A donor in a square quantum well in a strong magnetic field

A unit charge sits at the origin, and the electron is kept to −2 < z < 2 by hard walls, with no image forces. In effective atomic units the nonrelativistic electron has H = ½(p + A)² − 100 − 1/r, with A = 100(−y, x, 0), so B = 200, and the lowest Landau level is at 0. In the 3D continuum, enclose E, the second level with L_z = −1.

Bounds, including those on constants and percentages, are rounded outwards (lower ones down, upper ones up), as are the least and greatest depths. Gaps and percentages come from the printed numbers.

Binding is measured from the empty well's second level, (1/8)π² ≈ 1.233701.

The Landau level n costs 200n. Let Vₙ(z) be the attraction's element between levels 0 and n. A unit charge at the origin has V₀ = 10·[(1 − 2ζ²)g + 2ζ]/2, with ζ = 10·|z| and g = √π exp(ζ²) erfc ζ. That peaks at ½√(100π) ≤ 8.87, where (Vₙ/V₀)² = 1/8, 3/64 and 25/1024 for n = 1, 2, 3, and falls as 1/|z| − 0.01/|z|³. On n ≥ 1, a computed matrix norm gives 1/r ≤ 0.73n√B, so the attraction and E use at most 0.73/√200 + 1.2338/200 ≤ 0.058 of those levels' cost. Completing the square on them puts E between the second levels of the 1D wells V₀ and
  W = V₀ + Y/0.942,  Y = Σ Vₙχₙ over all n ≥ 1.
Freezing z gives χₙ = Vₙ/(200n), and Schur's test allows the smoothed χₙ = (200n + ½p_z²)⁻¹Vₙ, taken on the whole line. The table's Y is summed from unrounded Vₙ.
z | axial attraction | V₀ | V₁ | V₂ | frozen Y | smoothed Y
0 | ∞ | 8.86 | 3.13 | 1.9 | 0.066 | 0.048
0.025 | 40.0 | 8.47 | 2.77 | 1.6 | 0.048 | 0.039
0.05 | 20.0 | 7.73 | 2.17 | 1.1 | 0.028 | 0.025
0.1 | 10.0 | 6.21 | 1.23 | 0.46 | 0.0082 | 0.0092
0.2 | 5.00 | 4.16 | 0.422 | 0.091 | 9.1e-4 | 0.0012
0.5 | 2.00 | 1.93 | 0.0480 | 0.0029 | 1.2e-5 | 1.3e-5
2 | 0.500 | 0.499 | 8.74e-4 | 4.0e-6 | 3.8e-9 | 3.8e-9

The nodes of u″ = −q²u, q² = 2(depth + ε), count the levels below ε. Take ε = −0.23 with the frozen W's greatest depth in each step, and ε = 0.12 with V₀'s least. Start from u(0) = 0, by symmetry, and carry q and u′/u unrounded.
z | greatest | q | final u′/u | least | q | final u′/u
0 to 0.17 | 8.94 | 4.17 | 4.86 | 4.64 | 3.09 | 5.33
0.17 to 0.26 | 4.66 | 2.98 | 2.79 | 3.4 | 2.65 | 3.15
0.26 to 0.35 | 3.42 | 2.53 | 1.76 | 2.65 | 2.35 | 2.05
0.35 to 0.44 | 2.67 | 2.21 | 1.13 | 2.16 | 2.14 | 1.38
0.44 to 0.54 | 2.18 | 1.97 | 0.661 | 1.79 | 1.95 | 0.870
0.54 to 0.65 | 1.8 | 1.77 | 0.290 | 1.5 | 1.80 | 0.464
0.65 to 0.77 | 1.51 | 1.60 | −0.0208 | 1.27 | 1.67 | 0.119
0.77 to 0.9 | 1.29 | 1.46 | −0.301 | 1.09 | 1.56 | −0.197
0.9 to 1.1 | 1.11 | 1.33 | −0.704 | 0.9 | 1.43 | −0.643
1.1 to 1.3 | 0.904 | 1.16 | −1.14 | 0.763 | 1.33 | −1.16
1.3 to 2 | 0.766 | 1.04 | −91.5 | 0.498 | 1.11 | 88.1 (after a node)
With 0 and 1 nodes in z > 0, −0.23 ≤ E ≤ 0.12.

With fine steps, and χ₁ to χ_N smoothed and used in the trial f(z)(|0⟩ + Σχₙ|n⟩):
N | lower | upper | gap/binding | seconds
0 | −0.03496 | −0.03476 | 0.016% | 0.2
1 | −0.03497 | −0.03481 | 0.013% | 0.2
3 | −0.03497 | −0.03481 | 0.013% | 0.2
Relative gaps use the electron's binding energy at the best upper bound, 1.268511. The adiabatic approximation, which keeps V₀ alone, has its level between −0.03487 and −0.03476. So the fine steps account for a gap of at most 0.0087%, and that approximation misses at most 0.016% of the binding.

The adiabatic state has ⟨V₀⟩ ≈ 1.38 and √⟨z²⟩ ≈ 0.957 (uncertified), and rms distance from the axis √(4/200) ≈ 0.141.

Varying L_z:
L_z | lower | upper
0 | −0.07052 | −0.07026
−1 | −0.03497 | −0.03481
−2 | −0.00714 | −0.00701
−3 | 0.01623 | 0.01635
−4 | 0.036608 | 0.036707
−5 | 0.054782 | 0.054876